Electron capture from N⁶⁺ (n = 3) into Ne⁹⁺ (n = 4)

An electron in ℝ³ has H = −½Δ − 10/r_A − 7/r_B in atomic units, with A and B fixed R apart. In ξ = (r_A+r_B)/R and η = (r_B−r_A)/R, the level 5fσ of NeN¹⁶⁺ has axial angular momentum m = 0, one node in ξ and 3 nodes in η, and 6gσ has one more in η (the names are those of the united atom). How close do their energies E come for 5 ≤ R ≤ 7?

Bounds are rounded outwards (lower ones down, upper ones up). Percentages and the tables' bounds on the gap come from the printed numbers.

A's n = 4 parabolic state with n₁ = 1, n₂ = 2 has E ≈ −25/8 − 7/R − 21/(5R²) + 126/(25R³), and B's n = 3 state with n₂ = 1 has E ≈ −49/18 − 10/R + 360/(49R³). To order 1/R these uncertified curves meet at 3/(29/72) = 7.45, and with all their terms at 5.26. Their combinations have 2 + 1 = 3 or 4 nodes in η.

With E = −2p²/R², 2r_Ar_B(H−E) is the sum of X = −∂(ξ²−1)∂ + p²(ξ²−1) − 17Rξ on ξ > 1 and Y = −∂(1−η²)∂ + p²(1−η²) − 3Rη on |η| < 1. Both levels use X's second eigenvalue α, with Y's fourth or fifth β. Those never coincide, so 5fσ and 6gσ can't cross. As α + β grows with p and vanishes at a level, the level is above a trial energy exactly when α + β > 0 there. On Laguerre and Legendre series, X and Y are diagonal plus a sum of squares. Dropping the squares beyond a cut gives exact floors under α and β, and zeroing the coefficients beyond it gives ceilings.
At R = 5.95 and p = 8.83, 5fσ has α ≤ −61.27 and β ≤ 61.04, so α + β ≤ −0.23, and 6gσ has α ≥ −61.3 and β ≥ 61.4, so α + β ≥ 0.1. In Y, 77.97(1−η²) − 17.85η crests at η = −0.11 with the value 79.0, 18.0 above 5fσ's β ≈ 61.0, so the electron has to tunnel from B to A.

At 5.95, cuts at N Laguerre and L Legendre terms give:
N | L | 5fσ | 6gσ | apart by at least | time
3 | 6 | [−7.92, −4.21] | [−7.10, −3.71] | overlap | 6 ms
3 | 8 | [−5.34, −4.37] | [−4.92, −4.15] | overlap | 6 ms
3 | 10 | [−4.64, −4.40] | [−4.45, −4.36] | overlap | 7 ms
3 | 12 | [−4.453, −4.414] | [−4.422, −4.388] | overlap | 7 ms
4 | 14 | [−4.4188, −4.4183] | [−4.3929, −4.3926] | 0.0254 | 8 ms
5 | 16 | [−4.4184, −4.4183] | [−4.3927, −4.3926] | 0.0256 | 8 ms

From 5 to 7 the two trade places. The last column has each one's probability (uncertified) of being on B's side of the crest in Y's potential.
R | 5fσ | 6gσ | gap ≤ | on B
5 | [−4.752, −4.751] | [−4.659, −4.658] | 0.094 | 0.66, 0.34
5.6 | [−4.522, −4.521] | [−4.486, −4.485] | 0.037 | 0.51, 0.49
5.95 | [−4.41838, −4.41837] | [−4.39264, −4.39263] | 0.0258 | 0.19, 0.80
6.2 | [−4.358, −4.357] | [−4.328, −4.327] | 0.031 | 0.05, 0.95
7 | [−4.205, −4.204] | [−4.145, −4.144] | 0.061 | <0.01, >0.99

A table says nothing between its rows, but the product RE falls as R grows, by the virial theorem. So on a stretch [x, y] the gap is at least (y × 6gσ's floor at y − x × 5fσ's ceiling at x)/y. For instance,
on [6.918, 7], (6.918×4.217 − 7×4.145)/7 ≥ 0.0226;
on [6.843, 6.918], (6.843×4.23 − 6.918×4.162)/6.918 ≥ 0.0221;
on [6.774, 6.843], (6.774×4.243 − 6.843×4.178)/6.843 ≥ 0.0222;
on [5.954, 5.971], (5.954×4.417 − 5.971×4.388)/5.971 ≥ 0.0164;
on [5.937, 5.954], (5.937×4.421 − 5.954×4.392)/5.954 ≥ 0.0163;
on [5.92, 5.937], (5.92×4.426 − 5.937×4.397)/5.937 ≥ 0.0163;
on [5.05, 5.146], (5.05×4.729 − 5.146×4.614)/5.146 ≥ 0.0267;
on [5, 5.05], (5×4.751 − 5.05×4.644)/5.05 ≥ 0.0599.
56 stretches prove a gap of at least 0.0150, 158 stretches (1.5 s) prove 0.0240, and 324 stretches (3.3 s) prove 0.0253. So the least gap is in [0.0253, 0.0258], which fixes it to 2.0%; its top end is 0.95% of N⁶⁺'s n = 3 binding energy.